Two-electron density-matrix bounds for protonated hydrogen cyanide (HCNH⁺) with C–N at 1.9 Å, (10e, 10o)

The model geometry is linear, with these bond lengths in Å: C–N 1.14; C–H1 1.10; N–H2 1.02. From there C–N is set to 1.9 Å, the pieces moving rigidly. H is the Coulomb Hamiltonian of 10 electrons in the 10 natural orbitals of a ¹A₁ CASSCF/cc-pVDZ solution, with 2 inner orbitals (2 a₁) kept full. This finite model is defined by its integrals in double precision, and its lower bounds say nothing about the continuum.

Orbitals (C2v labels; main atomic weights):
1 (a₁): σ(N–H2); N 2s 55%, H2 1s 27%
2 (a₁): σ(C–H1); C 2s 43%, H1 1s 34%
3 (a₁): σ(C–N); N 2p 42%, C 2p 20%, N 2s 19%
4 (b₁), 5 (b₂): π(C–N); N 2p 60%, C 2p 40%
6 (b₁), 7 (b₂): π*(C–N); C 2p 60%, N 2p 40%
8 (a₁): σ*(C–N); C 2p 31%, C 2s 27%, N 2p 19%
9 (a₁): σ*(C–H1, N–H2); H1 1s 32%, H2 1s 24%, C 2p 15%
10 (a₁): σ*(C–H1, N–H2); H2 1s 37%, H1 1s 21%, N 2p 17%

The determinant Φ with occupations |2222200000⟩ lies at −92.6162 hartree. E is H's lowest singlet eigenvalue, in millihartree (mEh) from there, and −E will be called the correlation energy. How closely does each positivity condition bound E, and what does it forbid?

Energy bounds are rounded outwards (lower ones down, upper ones up). The gaps and percentages that follow come from the printed numbers, and are rounded down where marked ≥.

⟨H⟩ is linear in the one- and two-electron density matrices (the moments), so its minimum under conditions that every state obeys is a lower bound, here certified in interval arithmetic. The minimizing moments are called the optimum. With annihilators a, occupations n = a†a and their total N, ⟨B†B⟩ ≥ 0 for any linear combination B of monomials aa (D), a†a† (Q) or a†a (G). For aaa (T1) or a†aa (T2), the three-electron terms cancel in ⟨B†B + BB†⟩ ≥ 0. The moments are spin-invariant, and obey the sum rules ⟨X(N − 10)⟩ = ⟨XS_z⟩ = 0 for X = 1 or a†a. So the 10 electrons form 15 singlet and 30 triplet pairs, as do the 10 holes. The 890 distinct moments fill blocks of these sizes.
operators | A₁ | A₂ | B₁ | B₂
D, Q, spin 0 | 27 | 4 | 12 | 12
D, Q, spin 1 | 17 | 4 | 12 | 12
G, spin 0 | 44 | 8 | 24 | 24
G, spin 1 | 44 | 8 | 24 | 24
T1, spin 1/2 | 118 | 48 | 82 | 82
T1, spin 3/2 | 32 | 24 | 32 | 32
T2, spin 1/2 | 360 | 144 | 248 | 248
T2, spin 3/2 | 150 | 72 | 114 | 114

H couples Φ by V = 201 mEh to a function with occupations |2220220000⟩ that lies Δ = 263 above it, so those two alone reach about Δ/2 − √(V² + Δ²/4) = −109. Full CI (5,180 ¹A₁ functions) gives a state Ψ with the leading weights |2222200000⟩ 0.556, |2220220000⟩ 0.094, |2222002000⟩ 0.094, |2221111000⟩ 0.091, |2211210100⟩ 0.026, |2212101100⟩ 0.026 and occupations 1.980, 1.968, 1.871, 1.574, 1.574, 0.422, 0.422, 0.148, 0.022, 0.018. With such a weight, Φ may lie well above the Hartree–Fock determinant, which would make relative gaps look smaller. Ψ proves E ≤ −383.05 and is numerically exact, so a lower bound's gap to that is its own slack. Among cheaper upper bounds, CISD (123 functions) gives −294, CISDT (583 functions) gives −303 and CISDTQ (1,791 functions) gives −371.6.

In the ladder, Pauli caps each spin orbital at one electron. An eigenvalue is the least value of a condition's mean square over B with coefficients of norm 1, and the last column has those below −10⁻⁵ of the next two conditions, at each optimum.
conditions | E ≥ | gap | gap over −E | seconds | eigenvalues
D | −10814 | 10430.95 | 2723% | 0.6 | Q −4.0, G −20
D+Pauli | −7526 | 7142.95 | 1865% | 0.6 | Q −1.0, G −8.0
DQ | −4839 | 4455.95 | 1163% | 0.7 | G −4.0, T1 −0.50
DG | −478.6 | 95.55 | 25% | 0.9 | Q −0.18, T1 −0.18
DQG | −439.2 | 56.15 | 15% | 0.9 | T1 −0.037, T2 −0.041
DQG+T1 | −414.9 | 31.85 | 8.3% | 2.2 | T2 −0.021
DQG+T2 | −392.64 | 9.59 | 2.5% | 15 | T1 −0.00029
DQG+T1+T2 | −392.59 | 9.54 | 2.5% | 17 | –

D alone lets orbital 2 [σ(C–H1)] hold 4.72 electrons, and Pauli closes 32% of the D gap.

The D+Pauli optimum violates Q, for example on orbital 3 [σ(C–N)]. For B = a†₃↑a†₃↓, B†B = (1−n₃↑)(1−n₃↓) = 1 − n₃↑ − n₃↓ + n₃↑n₃↓ has the mean 0.025 in Ψ, but −0.910 in that optimum. In all, Q closes 38% of the D+Pauli gap. Imposing this inequality alone gives E ≥ −7441, or 3.2% of the gain from Q.

The DQ optimum violates G, for example on orbitals 4 [π(C–N)] and 6 [π*(C–N)]. Take B₁ = a†₆↑a₄↓ and B₂ = a†₄↑a₆↓.
rounded mean of | Ψ | DQ
B₁†B₁ = n₄↓(1−n₆↑) = n₄↓ − n₄↓n₆↑ | 0.755 | −0.539
B₂†B₂ = (1−n₄↑)n₆↓ = n₆↓ − n₄↑n₆↓ | 0.179 | −0.539
B₁†B₂ = a†₄↓a₆↑a†₄↑a₆↓ = −a†₄↑a†₄↓a₆↓a₆↑ | 0.310 | 1.461
The last column's −0.539 for B₁ is already impossible, and the cross term makes it worse. For B = B₁ − B₂, ⟨B†B⟩ = −0.539 − 0.539 − 2×1.461 = −4.000, against 0.314 in Ψ. In all, G closes 99% of the DQ gap. Imposing this 2×2 block alone gives E ≥ −4810, or 0.7% of the gain from G. All of G on these 2 orbitals gives E ≥ −4791, or 1.1% of that gain.

The DG optimum violates Q, for example on orbitals 4, 5 [π(C–N)] and 6 [π*(C–N)]. Take B₁ = a†₆↑a†₆↓, B₂ = a†₄↑a†₄↓ and B₃ = a†₅↑a†₅↓.
rounded mean of | Ψ | DG
B₁†B₁ = (1−n₆↑)(1−n₆↓) = 1 − n₆↑ − n₆↓ + n₆↑n₆↓ | 0.718 | 0.729
B₂†B₂ = (1−n₄↑)(1−n₄↓) = 1 − n₄↑ − n₄↓ + n₄↑n₄↓ | 0.142 | 0.113
B₃†B₃ = (1−n₅↑)(1−n₅↓) = 1 − n₅↑ − n₅↓ + n₅↑n₅↓ | 0.142 | 0.113
B₁†B₂ = a₆↓a₆↑a†₄↑a†₄↓ = a†₄↑a†₄↓a₆↓a₆↑ | −0.310 | −0.281
B₁†B₃ = a₆↓a₆↑a†₅↑a†₅↓ = a†₅↑a†₅↓a₆↓a₆↑ | −0.012 | 0.008
B₂†B₃ = a₄↓a₄↑a†₅↑a†₅↓ = a†₅↑a†₅↓a₄↓a₄↑ | 0.010 | −0.085
For B = B₁ + 2B₂ + B₃, the last column gives ⟨B†B⟩ = 0.729 + 4×0.113 + 0.113 − 4×0.281 + 2×0.008 − 4×0.085 = −0.154, against 0.204 in Ψ. In all, Q closes 41% of the DG gap. Imposing this 3×3 block alone gains next to nothing. All of Q on these 3 orbitals gives E ≥ −478.2, or 1.0% of the gain from Q.

The DQG optimum violates T1, for example on orbitals 4 [π(C–N)], 6 [π*(C–N)] and 8 [σ*(C–N)]. Take B₁ = a₈↓a₈↑a₆↑ and B₂ = a₆↑a₄↓a₄↑ (braces are anticommutators).
rounded mean of | Ψ | DQG
{B₁†, B₁} = n₆↑n₈↑n₈↓ + (1−n₆↑)(1−n₈↑)(1−n₈↓) = 1 − n₆↑ − n₈↑ − n₈↓ + n₆↑n₈↑ + n₆↑n₈↓ + n₈↑n₈↓ | 0.720 | 0.700
{B₂†, B₂} = n₄↑n₄↓n₆↑ + (1−n₄↑)(1−n₄↓)(1−n₆↑) | 0.004 | −0.003
{B₁†, B₂} = [n₆↑ + (1−n₆↑)]a†₈↑a†₈↓a₄↓a₄↑ = a†₈↑a†₈↓a₄↓a₄↑ | −0.041 | −0.100
The last column's −0.003 for B₂ is already impossible, and the cross term makes it worse. For B = B₁ + 5B₂, ⟨B†B + BB†⟩ = 0.700 − 25×0.003 − 10×0.100 = −0.375, against 0.410 in Ψ. In all, T1 closes 43% of the DQG gap. Imposing this 2×2 block alone gives E ≥ −438.9, or 1.2% of the gain from T1. All of T1 on these 3 orbitals gives E ≥ −438.9, or 1.2% of that gain.

The DQG optimum violates T2, for example on orbitals 3 [σ(C–N)], 4, 5 [π(C–N)], 7 [π*(C–N)] and 8 [σ*(C–N)]. Take B₁ = a†₈↓a₄↑a₃↑, B₂ = a†₄↓a₇↑a₅↑ and B₃ = a†₄↓a₈↑a₃↑, with {B₁†, B₂} = 0.
rounded mean of | Ψ | DQG
{B₁†, B₁} = n₃↑n₄↑(1−n₈↓) + (1−n₃↑)(1−n₄↑)n₈↓ = n₈↓ + n₃↑n₄↑ − n₃↑n₈↓ − n₄↑n₈↓ | 0.729 | 0.711
{B₂†, B₂} = (1−n₄↓)n₅↑n₇↑ + n₄↓(1−n₅↑)(1−n₇↑) | 0.013 | 0.020
{B₃†, B₃} = n₃↑(1−n₄↓)n₈↑ + (1−n₃↑)n₄↓(1−n₈↑) | 0.014 | 0.013
{B₁†, B₃} = −[n₃↑ + (1−n₃↑)]a†₄↑a†₄↓a₈↓a₈↑ = −a†₄↑a†₄↓a₈↓a₈↑ | 0.041 | 0.100
{B₂†, B₃} = [(1−n₄↓) + n₄↓]a†₅↑a†₇↑a₈↑a₃↑ = a†₅↑a†₇↑a₈↑a₃↑ | 0.005 | 0.013
For B = B₁ + 2B₂ − 5B₃, the last column gives ⟨B†B + BB†⟩ = 0.711 + 4×0.020 + 25×0.013 − 10×0.100 − 20×0.013 = −0.144, against 0.621 in Ψ. In all, T2 closes 83% of the DQG gap. Imposing this 3×3 block alone gains next to nothing. All of T2 on these 5 orbitals gives E ≥ −438.0, or 2.6% of the gain from T2.

The DQG+T1 optimum violates T2, for example on orbitals 3 [σ(C–N)] and 4, 5 [π(C–N)]. Take B₁ = a†₅↓a₅↑a₄↑ and B₂ = a†₃↓a₄↑a₃↑.
rounded mean of | Ψ | DQG+T1
{B₁†, B₁} = n₄↑n₅↑(1−n₅↓) + (1−n₄↑)(1−n₅↑)n₅↓ = n₅↓ + n₄↑n₅↑ − n₄↑n₅↓ − n₅↑n₅↓ | 0.0259 | 0.0303
{B₂†, B₂} = n₃↑(1−n₃↓)n₄↑ + (1−n₃↑)n₃↓(1−n₄↑) | 0.0218 | 0.0135
{B₁†, B₂} = −[n₄↑ + (1−n₄↑)]a†₃↓a†₅↑a₅↓a₃↑ = −a†₃↓a†₅↑a₅↓a₃↑ | 0.0171 | 0.0215
In the last column the cross term's size exceeds the Cauchy–Schwarz limit √(0.0303×0.0135) = 0.0202. For B = 2B₁ − 3B₂, ⟨B†B + BB†⟩ = 4×0.0303 + 9×0.0135 − 12×0.0215 = −0.0153, against 0.0946 in Ψ. In all, T2 closes 70% of the DQG+T1 gap. Imposing this 2×2 block alone gains next to nothing. All of T2 on these 3 orbitals gains next to nothing.

The optima's moments, here and above, are uncertified. In this selection, n with no arrow counts both spins, and S is an orbital's spin.
rounded mean of | Ψ | DQG+T1+T2 | DQG+T1 | DQG | DQ
n₁ | 1.980 | 1.979 | 1.972 | 1.968 | 1.000
n₂ | 1.968 | 1.965 | 1.956 | 1.949 | 1.000
n₃ | 1.871 | 1.858 | 1.862 | 1.856 | 1.000
n₄, n₅ | 1.574 | 1.576 | 1.565 | 1.557 | 1.000
n₆, n₇ | 0.422 | 0.417 | 0.405 | 0.406 | 1.000
n₈ | 0.148 | 0.170 | 0.221 | 0.238 | 1.000
n₉ | 0.022 | 0.023 | 0.027 | 0.034 | 1.000
n₁₀ | 0.018 | 0.019 | 0.022 | 0.029 | 1.000
a†₆↑a†₆↓a₄↓a₄↑ | −0.310 | −0.297 | −0.284 | −0.285 | −1.461
a†₈↑a†₈↓a₃↓a₃↑ | −0.142 | −0.152 | −0.156 | −0.154 | −0.121
a†₈↑a†₈↓a₄↓a₄↑ | −0.041 | −0.047 | −0.057 | −0.100 | −0.724
S₄·S₅ | −0.068 | −0.069 | −0.076 | −0.081 | 0.000
S₃·S₄ | −0.026 | −0.027 | −0.032 | −0.036 | 0.000

So −392.59 ≤ E ≤ −383.05. CISD provably holds at least 294/439.2 ≥ 66.9% of the correlation energy by DQG, and 294/392.59 ≥ 74.8% by DQG+T1+T2.